A band-filling lower bound for the attractive Hubbard model on the square bilayer at n = 1/4

Spin-½ electrons move on an infinite two-dimensional lattice with sites A and B in each cell. Each cell's bonds, with the far end's cell offset in brackets, are of two types:
  α: A–A(1,0), B–B(1,0), A–A(0,1), B–B(0,1)
  β (between the layers): A–B
Each site has five bonds.

  H = −Σ_bonds t T_ij + Σ_sites U d_i,

with T_ij = Σ_σ (c†_iσ c_jσ + h.c.), n_i = n_i↑ + n_i↓ and d_i = n_i↑ n_i↓. Here t = 1 and U = −8. There are n = 1/4 electrons per site, or 1/2 per cell, and e is the ground-state energy per site. How well does Pauli's principle for the Hubbard operators bound e?

Bounds are rounded outwards (lower ones down, upper ones up), and a tiny safety margin can shift even round values. Gaps and percentages come from the printed numbers.

All sites are equivalent, so a ground state averaged over lattice symmetries and spin rotations has ⟨n_iσ⟩ = 1/8. Split c_σ into ξ_σ = c_σ(1 − n_−σ) and η_σ = c_σ n_−σ. Their mean anticommutators are 7/8 and 1/8, with no cross term. On a site Σ_σ η†η = 2d and ξ†η = 0, so for any μ and λ, H − μN is a quadratic form in (ξ, η). Each level ε of the hopping matrix gives it the block [[ε − μ, ε − λ], [ε − λ, ε − μ − 4]]. Since 0 ≤ A†A ≤ {A, A†} for any sum A of these operators, the matching block of occupations lies between 0 and diag(7/8, 1/8). Its least energy f is the sum of the negative eigenvalues of that diagonal matrix times the form's block. They solve E² − τE + D = 0, with τ the product's trace and D its determinant. With both spins,
  e ≥ 0.25μ + 2 avg f(ε),
where avg is the mean over the levels.

At wave vector k the levels solve ε² + (4 cos k₁ + 4 cos k₂)ε + 3 + 2 cos 2k₁ + 4 cos(k₁ + k₂) + 4 cos(k₁ − k₂) + 2 cos 2k₂ = 0. Let w sum the products of t over the walks of j steps from A to each site. By j:
    1: 1 on A(−1,0), A(0,−1), B, A(0,1), A(1,0). Σw² = 5.
    2: 5 on A; 2 on A(−1,−1), B(−1,0), A(−1,1), B(0,−1), B(0,1), A(1,−1), B(1,0), A(1,1); 1 on A(−2,0), A(0,−2), A(0,2), A(2,0). Σw² = 61.
    3: 13 on B; 12 on 4 sites; 6 on 4 sites; 3 on 12 sites; 1 on 4 sites. Σw² = 1001.
    4: 61 on A; 40 on 4 sites; 36 on 4 sites; 22 on 4 sites; 12 on 8 sites; 6 on 4 sites; 4 on 12 sites; 1 on 4 sites. Σw² = 18733.
    5: 221 on B; 195 on 4 sites; 140 on 4 sites; 90 on 4 sites; 80 on 8 sites; 35 on 4 sites; 30 on 4 sites; 20 on 8 sites; 10 on 8 sites; 5 on 12 sites; 1 on 4 sites. Σw² = 375745.
    6: 1001 on A; 786 on 4 sites; 690 on 4 sites; 480 on 4 sites; 360 on 8 sites; 210 on 4 sites; 170 on 4 sites; 150 on 8 sites; 60 on 8 sites; 51 on 4 sites; 30 on 8 sites; 20 on 4 sites; 15 on 8 sites; 6 on 12 sites; 1 on 4 sites. Σw² = 7858225.
The moment M_j = avg ε^j is (−1)^j w at the start, and M_2j = Σw². So M_2 = 5, M_4 = 61, M_6 = 1001 and M_8 = 18733, and odd ones vanish.

A site's |t| add up to 5, so x = ε/5 lies in [−1, 1], and any polynomial p(x) ≤ f there gives a bound. It suffices that p ≤ 0, p ≤ τ and p² − τp + D ≥ 0, which exact root isolation confirms. The mean of x^j is M_j/5^j.
  μ = −5, λ = −2.5: τ = ε + 4.5, D = 0.109375ε − 35/256, p = −0.684x² + 0.377x − 0.054, and −1.25 + 2(−0.054 − 0.684 × 0.2) gives e ≥ −1.6316.
  μ = −4.1, λ = −1.5: τ = ε + 3.6, D = 0.13125ε − 0.20125, p = −0.538x⁴ + 0.714x³ − 0.418x² + 0.207x − 0.059, and −1.025 + 2(−0.059 − 0.418 × 0.2 − 0.538 × 0.0976) gives e ≥ −1.4153.
  μ = −4.1, λ = −1.6: τ = ε + 3.6, D = 0.109375ε − 301/1280, p = 0.209x⁶ + 0.286x⁵ − 0.861x⁴ + 0.465x³ − 0.262x² + 0.228x − 0.066, and −1.025 + 2(−0.066 − 0.262 × 0.2 − 0.861 × 0.0976 + 0.209 × 0.064064) gives e ≥ −1.4031.
For the last, with each entry rounded from its exact value:
ε | τ | D | roots | f | p
−5 | −1.400 | −0.782 | −1.828, 0.428 | −1.828 | −1.959
−3.75 | −0.150 | −0.645 | −0.882, 0.732 | −0.882 | −0.884
−2.5 | 1.100 | −0.509 | −0.351, 1.451 | −0.351 | −0.363
−1.25 | 2.350 | −0.372 | −0.149, 2.499 | −0.149 | −0.150
0 | 3.600 | −0.235 | −0.064, 3.664 | −0.064 | −0.066
1.25 | 4.850 | −0.098 | −0.020, 4.870 | −0.020 | −0.021
2.5 | 6.100 | 0.038 | 0.006, 6.094 | 0 | −0.001
3.75 | 7.350 | 0.175 | 0.024, 7.326 | 0 | −0.014
5 | 8.600 | 0.312 | 0.036, 8.564 | 0 | −0.001

Upper bounds come from trial states. Uncorrelated sites, filled at random so as to minimize just the on-site terms, have energy −1. A BCS state (on-site pair amplitudes up to 0.28) gives e ≤ −1.2746. Separate strips holding 4/5 of the bonds, in matrix-product states of bond dimension 50, give e ≤ −1.2388. A gap is the distance from a lower bound to −1.2746, relative to the energy −1 + 1.2746 = 0.2746 gained over the uncorrelated sites.

Higher degrees use longer walks:
highest degree allowed | μ | λ | lower bound | gap | seconds
2 | −5 | −2.5 | −1.6316 | 130% | 0.1
4 | −4.1 | −1.5 | −1.4153 | 51% | <0.1
6 | −4.1 | −1.6 | −1.4031 | 47% | 0.1
8 | −4.13 | −1.54 | −1.3930 | 43% | 0.1
12 | −4.1 | −1.55 | −1.3918 | 43% | 0.2
16 | −4.11 | −1.53 | −1.3913 | 42% | 0.2
24 | −4.11 | −1.53 | −1.3910 | 42% | 0.4

Bounding the two parts of H separately gives −0.9215 for the free band (at degree 24) and −1 for the on-site term, or −1.9215 together, a gap of 236%. The table's last row closes 82% of that. With λ = μ, so that no multiple of ξ†η = 0 is added to H − μ Σ c†c, degree 24 gives −1.8308 in place of −1.3910.

Anderson's bound instead spreads one cell of H − μN over equivalent terms of an operator h on the sites A01 A10 A11 B11 A12 A21, numbered from 1, and takes its lowest level over all particle numbers. Sites are named by position, so B10 is site B of cell (1,0). The best weights, at μ = −6.24, round to
  h = −4(T_13 + T_23 + T_35 + T_36)/4 − T_34 − 4.42(d_1 + d_2 + d_5 + d_6)/4 − 10.47 d_3 − 1.11 d_4 + 4(n_1 + n_2 + n_5 + n_6)/4 + 7.48 n_3 + n_4.
With 0, 1, 2, … electrons the lowest levels are about 0.000, 0.30, 0.003, 0.74, 0.73, 1.51, 1.50, 2.32, 2.29, 3.16, 3.09, 7.85, 8.96. The proved minimum gives e ≥ [−0.0001 − 6.24 × 0.5]/2 ≥ −1.5601. A separate certificate, not shown, has less rounded coefficients, and its own minimum over all particle numbers gives −1.5591.
Below, n varies, and new upper bounds are from mean-field states.
n | separate parts | degree 24 | cluster | upper bound
1/4 | −1.9215 | −1.3910 | −1.5591 | −1.2746
1/2 | −3.4499 | −2.6412 | −2.8883 | −2.3592
3/4 | −4.7481 | −3.7984 | −3.9792 | −3.5382
1 | −5.8534 | −4.8673 | −5.0001 | −4.5692
The cluster never beats the degree-24 bound here.

Result: −1.3910 ≤ e ≤ −1.2746, a gap of 42%. The lower bound comes from band filling at degree 24, by a separate certificate that is not shown.